Sum-rule bounds on the π polarizability of cyclopropenethione

Cyclopropenethione, C₃H₂S, is the planar ring C(S)–CH–CH, numbered 1 to 3 in that order, with S4 on C1. The ring atoms lie on a circle in the yz plane, with z pointing from its centre to C1 and numbers increasing from +z towards +y, and outside bonds are radial. Its bonds, and their symmetric copies, are C1–C2 = 1.43, C2–C3 = 1.34, C1–S4 = 1.62 and C–H = 1.09 Å. Ĥ is the Coulomb Hamiltonian of 4 π electrons (32 more are frozen) in 4 orbitals: π₁² π₂² of Hartree–Fock (RHF) in cc-pVDZ, and the 2 virtual π combinations closest to the STO-3G space. Its rounded integrals define a finite-basis problem, not the continuum one. Energies are in Eh, with totals counted from E(RHF) = −512.207 Eh. The Fock levels are π₁ −0.538, π₂ −0.335 (71% on S4), π₃ 0.221 (50% each on C2 and C3) and π₄ 0.227 (61% on C1). Percentages are uncertified weights of orbitals on atoms and, below, of vectors in excitations i → a of the RHF determinant (only the largest are listed).

ψ is the lowest of 12 ¹A₁ states (in C₂v). An excited state n, at ω above it, has strength s = |⟨n|Z|ψ⟩|², where Z sums the electrons' coordinates. Bound α_zz = 2Σs/ω, and likewise α_yy, in atomic units, from the sums m_k = Σsωᵏ, which are expectation values in ψ, and a sharp floor under ω. Bounds are rounded outwards. Widths are taken from the printed bounds; other table entries, intermediate steps and diagnostics use unrounded values.

Z takes ψ into 11 excited ¹A₁ states, as 89% π₂ → π₄ and 5.5% π₁ → π₄. The lowest (86% π₂ → π₄) has ω ≥ Δ = 0.319. Both ψ and Δ come from an untimed diagonalization, and are then verified. The sums are m₀ = 4.86429, m₁ = 1.64247, m₂ = 0.592882 and m₃ = 0.245049. Putting every ω at Δ gives Unsöld's α_zz ≤ 2m₀/Δ = 9.7286/0.319 ≈ 30.5. The mean is a₁ = m₁/m₀ = 0.33766, so by convexity α_zz ≥ 9.7286/0.33766 ≈ 28.81. With the variance b₁² = m₂/m₀ − a₁² ≈ 0.00787, the worst case is a 2×2 matrix with elements a₁, b₁ and a* that has one level at Δ. That needs a* = 0.319 + 0.00787/(0.33766 − 0.319) ≈ 0.7408, so α_zz ≤ 9.7286/(0.33766 − 0.00787/0.7408) ≈ 29.75. From m₃ the true element is a₂ ≈ 0.8340, and 9.7286/(0.33766 − 0.00787/0.8340) ≈ 29.640 is a lower bound again. In general the sums through m_2k fix k Lanczos steps, and α_zz = 2m₀/(a₁ − b₁²/(a₂ − b₂²/…)). As the derivatives of 1/ω alternate in sign, this is too low when cut off after a_k (Gauss), and too high when closed by the a* that puts a pole at Δ (Radau):
k | a_k | b_k | a* | α_zz ≥ | ≤ | width/middle
1 | 0.3377 | 0.08872 | 0.7408 | 28.81 | 29.75 | 3.2%
2 | 0.8340 | 0.1837 | 0.6812 | 29.640 | 29.695 | 0.19%
3 | 0.8534 | 0.2892 | 0.8046 | 29.6827 | 29.6890 | 0.021%

The 3 steps take 0.2 ms. At k = 2, Gauss puts the rounded strengths 4.722 at 0.322 and 0.142 at 0.849, and Radau 4.608 at 0.319, 0.189 at 0.569 and 0.068 at 0.965. The uncertified spectrum's main lines are 4.60 at 0.319 (86% π₂ → π₄), 0.144 at 0.508 (87% π₁ → π₄) and 0.0566 at 0.797 (40% π₁ π₂ → π₃²). Radau's pole at Δ gives 97% of its bound, and the real level 97% of α_zz. The upper side has 11% of the unrounded slack. The oscillator strengths sum to 2m₁ = 3.28, against 4 active electrons.

Y takes ψ into 8 excited ¹B₂ states, as 75% π₁ → π₃ and 23% π₂ → π₃. The lowest (72% π₂ → π₃) has ω ≥ Δ = 0.290. Here m₀ = 1.870, so α_yy ≤ 3.740/0.290 ≈ 12.9, and then:
k | a_k | b_k | a* | α_yy ≥ | ≤ | width/middle
1 | 0.5029 | 0.09520 | 0.3326 | 7.43 | 7.87 | 5.8%
2 | 0.6544 | 0.2793 | 0.5325 | 7.647 | 7.711 | 0.83%
3 | 0.5537 | 0.1096 | 0.8549 | 7.7072 | 7.7093 | 0.027%

By each table's last row, the difference α_zz − α_yy lies in [21.9734, 21.9818], and its sign is settled at k = 1. At a frequency ν < 0.319, 2/ω becomes 1/(ω − ν) + 1/(ω + ν). At k = 3, the ν² coefficient of α_zz lies in [285.19, 285.80], and α_zz(ν) in:
ν | k = 1 | k = 2 | k = 3
0.096 | [31.3, 32.7] | [32.498, 32.593] | [32.569, 32.584]
0.19 | [42.1, 45.9] | [45.27, 45.67] | [45.554, 45.637]
0.29 | [109, 169] | [154, 168] | [162.7, 167.2]